Moment bounds for a square of two-orbital ions with 11 electrons

The cluster has eight orbitals and 11 electrons, with model parameters in eV:
- ions A, C and D: orbitals a and b at ε = 0; U = 5, J = 0.8
- ion B: orbitals a and b at ε = 0; U = 5, J = 0.8
Each atom has Σ εᵢnᵢ + U Σ nᵢ↑nᵢ↓, plus Kanamori's (U − 5J/2)nᵢnⱼ − 2J Sᵢ·Sⱼ + J(c†ᵢ↑c†ᵢ↓cⱼ↓cⱼ↑ + h.c.) for each pair of its orbitals. The hopping −t Σσ (c†ᵢσ cⱼσ + h.c.) has t = 1 for A(a)–B(a), B(a)–C(a), C(a)–D(a) and A(a)–D(a); t = 0.5 for A(b)–B(b), B(b)–C(b), C(b)–D(b) and A(b)–D(b).

E(S) is this finite model's lowest energy with total spin S, measured from 35.6 eV, the rounded minimum without hopping. Do high-degree operators on single atoms or bilinears between atoms give the better lower bound?

Bounds are rounded outwards (lower ones down, upper ones up, after a tiny safety margin that can shift even round values). Gaps and percentages come from the printed numbers, and those marked ≤ are rounded up.

Writing n(s) for n electrons with spin s, the interacting atoms have these lowest energies at and near their fillings:
- A, B, C and D: 1(1/2) at 0; 2(0) at 4.2; 2(1) at 2.6; 3(1/2) at 11; 4(0) at 22

Without hopping, a lowest state has 2(1) on A, 3(1/2) on B, 3(1/2) on C and 3(1/2) on D, at 2.6 + 11 + 11 + 11. With it, numerical eigenvectors give E(1/2) ≤ −3.3509, E(3/2) ≤ −3.1916 and E(5/2) ≤ −2.1849. For certified lower bounds we minimize ⟨H⟩ over symmetric moments that make ⟨X†Y⟩ positive semidefinite for X and Y in one list for the whole cluster, in a state annihilated by Σnᵢ − 11, by the total Sᶻ − S and S⁺, and by operators that lead to an impossible sector. The list always has 1, c, c† and the bilinears within each atom.

One route adds the bilinears between atoms, which gives the D, Q and G conditions. The other makes each interacting atom's density matrix positive, and adds the spin-½ parts of its cubic operators c†cc and quintic ones c†c†ccc, with adjoints, in which just one orbital, a hopping one, appears an odd number of times. For example, with A's orbitals numbered in order, the commutator of c₁↑ with that atom's energy is 5n₁↓c₁↑ + 2.6n₂↑c₁↑ + 3.4n₂↓c₁↑ − 0.8S⁻₂c₁↓ + 0.8c†₁↓c₂↓c₂↑. Spin dressing adds Sᶻc↑ + S⁻c↓, with an ion's spin and another atom's hopping electron.

constraints | moments for each S | seconds | E(1/2) ≥ | E(3/2) ≥ | E(5/2) ≥ | gap/|E(1/2)|
atomic density matrices | 85, 85, 85 | 0.3 | −6.001 | −5.001 | −3.001 | 79%
those + cubic | 197, 197, 197 | 0.8 | −4.576 | −4.017 | −2.599 | 37%
those + cubic + quintic | 437, 437, 437 | 1.9 | −4.267 | −3.810 | −2.599 | 27%
DQG | 260, 260, 260 | 1.1 | −4.032 | −3.540 | −2.297 | 20%
DQG + atomic density matrices | 265, 265, 265 | 2.5 | −4.032 | −3.540 | −2.297 | 20%
both routes | 585, 585, 585 | 4.4 | −3.942 | −3.466 | −2.2640 | 18%
both + spin dressing | 773, 773, 773 | 12 | −3.849 | −3.427 | −2.2628 | 15%

For the doublet, which hopping takes down to −3.35 eV, the atomic route leaves 1.3 times the gap that DQG does. The trial states put the quartet 159.3 meV above the doublet, but the best bracket on E(3/2) is 235.4 meV wide, so the table doesn't prove that order. These are some uncertified optimal moments for S = 1/2, each rounded on its own, where a hop is Σσ (c†c + h.c.).

mean of | first row | with cubic | DQG | last row | trial state, symmetrized
electrons in A(a) | 1.376 | 1.348 | 1.401 | 1.397 | 1.500
electrons in A(b) | 1.374 | 1.402 | 1.349 | 1.353 | 1.250
spin squared on A | 1.062 | 0.989 | 1.009 | 0.967 | 0.954
hop A(a)–B(a) | 1.000 | 0.883 | 0.774 | 0.807 | 0.834
hop A(b)–B(b) | 1.000 | 0.799 | 0.643 | 0.678 | 0.624
spin product of A and B | −0.248 | −0.278 | −0.279 | −0.291 | −0.255

Scaling every hopping changes the comparison as follows.

S | factor | E(S) ≤ | with cubic | gap | DQG | gap
1/2 | 0.25 | −0.4847 | −1.002 | 107% | −1.313 | 171%
1/2 | 0.5 | −1.2703 | −2.118 | 67% | −2.055 | 62%
1/2 | 2 | −8.3779 | −9.938 | 19% | −8.879 | 6.0%
1/2 | 4 | −19.5679 | −21.249 | 8.6% | −19.869 | 1.5%
3/2 | 0.25 | −0.5090 | −0.941 | 85% | −1.236 | 143%
3/2 | 0.5 | −1.2626 | −1.934 | 53% | −1.840 | 46%
3/2 | 2 | −7.6820 | −8.505 | 11% | −7.820 | 1.8%
3/2 | 4 | −17.3178 | −18.014 | 4.0% | −17.3682 | 0.29%
5/2 | 0.25 | −0.49999 | −0.5754 | 15% | −0.50001 | ≤0.01%
5/2 | 0.5 | −0.9999 | −1.208 | 21% | −1.0454 | 4.6%
5/2 | 2 | −4.9695 | −5.536 | 11% | −5.0587 | 1.8%
5/2 | 4 | −10.8392 | −11.506 | 6.2% | −10.8949 | 0.51%